Random pinning in a harmonic stacked honeycomb lattice: the zero-point energy

Atoms of mass 1 on the infinite stacked honeycomb lattice (honeycomb layers directly above one another) have one displacement x each. A site has 3 in-plane bonds and 2 interlayer bonds. A bond costs ½K(x_i − x_j)², with K = 10 (in-plane) and 1 (interlayer), and each site has a tether 10x². Independently, with probability 1/2, each tether has its stiffness multiplied by 4.
Bound the quantum ground-state energy per atom, e, with ħ = 1.

Bounds and ranges, including those in percent, are rounded outwards (lower ends down, upper ends up). Gaps and other percentages come from the printed bounds.

Let ξ = 1 or 4 be the factor on a tether's stiffness, so that ξ_k = ⟨ξᵏ⟩ = 5/2, 17/2, 65/2, 257/2. With D the force-constant matrix in mass-weighted coordinates, e = ½ tr √D per atom. This is 3.551814 to 3.551815 if every ξ = 1, and 5.275370 to 5.275371 if every ξ = 4. It is jointly concave in the ξ's and, as a trace norm, jointly convex in their square roots. By Jensen's inequality, the uniform crystal with ξ = 5/2 gives e ≤ 4.502, and that with ξ = 9/4 = ⟨√ξ⟩² gives e ≥ 4.358. Raising one ξ lowers D^(−1/2), and with it the slope of e in any other, so e is also concave in the probability. Two pure domains thus give e ≥ 1/2 × 3.551814 + 1/2 × 5.275370 ≥ 4.413.

At most μ₀ = 1 mode per atom can have ω > 0. The moments μ_k = tr Dᵏ per atom are sums over closed walks on the atoms. Staying has the weight (32 + 20ξ)/m, and stepping along a bond −K/m. Using one tether j times brings a factor ξ_j:
μ₁ = 32 + 20ξ₁ = 82
μ₂ = 1326 + 1280ξ₁ + 400ξ₂ = 7926
μ₃ = 61760 + 79560ξ₁ + 38400ξ₂ + 8000ξ₃ = 847060
μ₄ = 3057670 + 4940800ξ₁ + 2940800ξ₂ + 241600ξ₁² + 1024000ξ₃ + 160000ξ₄ = 95756470

Now 2e sums ω over the modes, and μ_k sums ω²ᵏ. By Hölder's inequality, e ≤ ½√(μ₀μ₁) ≤ 4.5277 and e ≥ ½√(μ₁³/μ₂) ≥ 4.1702. Polynomials that are nonnegative for ω ≥ 0 and have no odd power beyond ω, summed over the modes, do better:
(ω − 7)²(ω − 11)²(ω² + 36ω + 401) = ω⁶ − 417ω⁴ + 97815ω² − 898128ω + 2377529 ≥ 0, so 1796256e ≤ 2377529μ₀ + 97815μ₁ − 417μ₂ + μ₃, or e ≤ 4.4205.
ω(ω − 7)²(ω − 11)²(401ω³ + 14436ω² + 185749ω + 898128) = 401ω⁸ − 142269ω⁶ + 18816351ω⁴ − 1388304995ω² + 5325000912ω ≥ 0, so 10650001824e ≥ 1388304995μ₁ − 18816351μ₂ + 142269μ₃ − 401μ₄, or e ≥ 4.3957.

Such polynomials with n double roots need the moments up to μ_2n, and the best roots are Gauss nodes. The moments are exact, from an expansion in the fluctuations of ξ with the listed number of terms.
n | μ_2n/μ_(2n−1) | terms | e ≥ | e ≤ | gap/upper bound | seconds from n − 1 to n
2 | 113 | 31 | 4.3969 | 4.4203 | 0.53% | 0.001
3 | 119 | 118 | 4.4141 | 4.4173 | 0.072% | 0.002
4 | 122 | 425 | 4.41657 | 4.41692 | 0.0079% | 0.003
5 | 124 | 1497 | 4.416845 | 4.416897 | 0.0012% | 0.007
6 | 125 | 5195 | 4.416888 | 4.416894 | 0.00014% | 0.02
In all, 4.416888 ≤ e ≤ 4.416894.

The random mixture lies 0.074% to 0.075% above two pure domains. At other probabilities, with n = 10:
probability | μ₁ | μ₂ | e ≥ | e ≤ | excess over domains
0.1 | 58 | 3990 | 3.725387 | 3.725388 | 0.032% to 0.033%
0.25 | 67 | 5466 | 3.985215 | 3.985216 | 0.063% to 0.064%
0.75 | 97 | 10386 | 4.846923 | 4.846924 | 0.050% to 0.051%
0.9 | 106 | 11862 | 5.104177 | 5.104178 | 0.022% to 0.023%